The first gap of a non-separable three-dimensional optical lattice, without searching the zone

An atom in the infinite continuum has H = −(∂x² + 1.5∂y² + 0.75∂z²) + V, of period 2π in each coordinate, with

V = −C₁ − 1.5 C₂ − C₃ − 0.2 C₄ + 0.4 C₅
C₁ = cos x
C₂ = cos y
C₃ = cos z
C₄ = cos x cos y cos z
C₅ = cos y cos 2z

All quantities are dimensionless, and Eₙ(k) is the nth Bloch level. Bound Δ = min E₂(k) − max E₁(k).

Bounds are rounded outwards (lower ones down, upper ones up). Percentages and bounds on Δ come from the printed numbers.

First compare with separable potentials. For factors in [−1, 1], a product falls short of 1 by at most the sum of their shortfalls, and is at most the mean of their squares. Both bounds are exact at the origin:

−2 + cos x + cos y + cos z ≤ C₄ ≤ 1/2 + (1/6) cos 2x + (1/6) cos 2y + (1/6) cos 2z
−1 + cos y + cos 2z ≤ C₅ ≤ 1/2 + (1/4) cos 2y + (1/4) cos 4z
V ≥ V₋ = −0.5 − cos x − (1/30) cos 2x − 1.1 cos y − (1/30) cos 2y − cos z + (11/30) cos 2z
V ≤ V₊ = 0.6 − 1.2 cos x − 1.7 cos y + 0.1 cos 2y − 1.2 cos z + 0.1 cos 4z

Their bands are sums of one-dimensional bands, whose edges are periodic or antiperiodic levels. Leaving out the constants:

axis | V₋: band 1 starts above | V₋: band 2 starts above | V₊: band 1 ends below
x | −0.385 | 0.603 | −0.484
y | −0.343 | 0.811 | −0.636
z | −0.382 | 0.339 | −0.575

So E₁ ≤ 0.6 − 0.484 − 0.636 − 0.575 = −1.095 and, exciting along z, E₂ ≥ −0.5 − 0.385 − 0.343 + 0.339 = −0.889. That proves Δ ≥ 0.206.

Next put walls at x, y, z = ±π. Every Bloch state is allowed by free (Neumann) walls, and every state within hard (Dirichlet) walls obeys any Bloch condition. So at all k, E₂ is at least the second free level N₂, and E₁ at most the first hard level D₁. The box's states separate by parity. Term by term V ≥ −(1×1 + 1.5×1 + 1×1 + 0.2×1 + 0.4×1) = −4.1, and subdividing the cell proves V ≥ v = −3.36.

The factor cosⁿ(x/2) vanishes on the walls, and has ⟨−∂x²⟩ = n²/(8n − 4) and ⟨cos hx⟩ = n!²/[(n − h)!(n + h)!]. The product with n = 2, 2 and 2 has kinetic energy 1/3 + 1/2 + 1/4, and ⟨C₁⟩ = 2/3, ⟨C₂⟩ = 2/3, ⟨C₃⟩ = 2/3, ⟨C₄⟩ = 8/27 and ⟨C₅⟩ = 1/9. So D₁ ≤ −1.264, which with the bound from V₋ gives Δ ≥ 0.375.

N₂ is the least of the second all-even free level and the other parities' lowest ones.

In large bases of sines and cosines, Ritz's method and a Schur complement, with V ≥ −3.36 on the omitted functions, give:

walls | first function | its energy | lowest level | second level
free | 1 | 0 | [−1.395, −1.394] | [0.192, 0.193]
free | sin(z/2) | 0.6875 | [−0.56581, −0.56580] | –
free | sin(y/2) | 1.125 | [0.062, 0.063] | –
free | sin(x/2) | 0.75 | [−0.364, −0.363] | –
free | sin(y/2) sin(z/2) | 1.8125 | [0.997, 0.998] | –
free | sin(x/2) sin(z/2) | 1.4375 | [0.409, 0.410] | –
free | sin(x/2) sin(y/2) | 1.875 | [1.013, 1.014] | –
free | sin(x/2) sin(y/2) sin(z/2) | 2.5875 | [1.973, 1.974] | –
hard | cos(x/2) cos(y/2) cos(z/2) | −0.9625 | [−1.30823, −1.30822] | –

So N₂ ≥ −0.56581, from the sin(z/2) level, D₁ ≤ −1.30822, and Δ ≥ 0.74241. Conversely, E₂ ≤ −0.56580 at k = (0, 0, 1/2) and E₁ ≥ −1.30823 at (1/2, 1/2, 1/2), so Δ ≤ 0.74243. Reflected in the walls, a box's states are Bloch states, and here the walls lose nothing within the precision. Smaller bases, with at least one function for each level, fall short of that upper bound on Δ as follows.

kinetic energy up to | free functions | N₂ ≥ | D₁ ≤ | Δ ≥ | relative shortfall | time
1 | 11 | −2.51 | −0.96 | −1.55 | 309% | 90 ms
2.5 | 31 | −1.58 | −1.04 | −0.54 | 173% | 0.2 s
5 | 70 | −0.593 | −1.288 | 0.695 | 6.4% | 77 ms
10 | 176 | −0.56603 | −1.30791 | 0.74188 | 0.074% | 0.1 s
20 | 451 | −0.56581 | −1.30822 | 0.74241 | 0.0027% | 69 ms

Moving one pair of walls to 0 and 2π gives N₂ ≥ −1.368 and D₁ ≤ −0.293 for x; N₂ ≥ −1.348 and D₁ ≤ 0.107 for y; N₂ ≥ −1.381 and D₁ ≤ −0.496 for z. Each of these fails to separate the bands.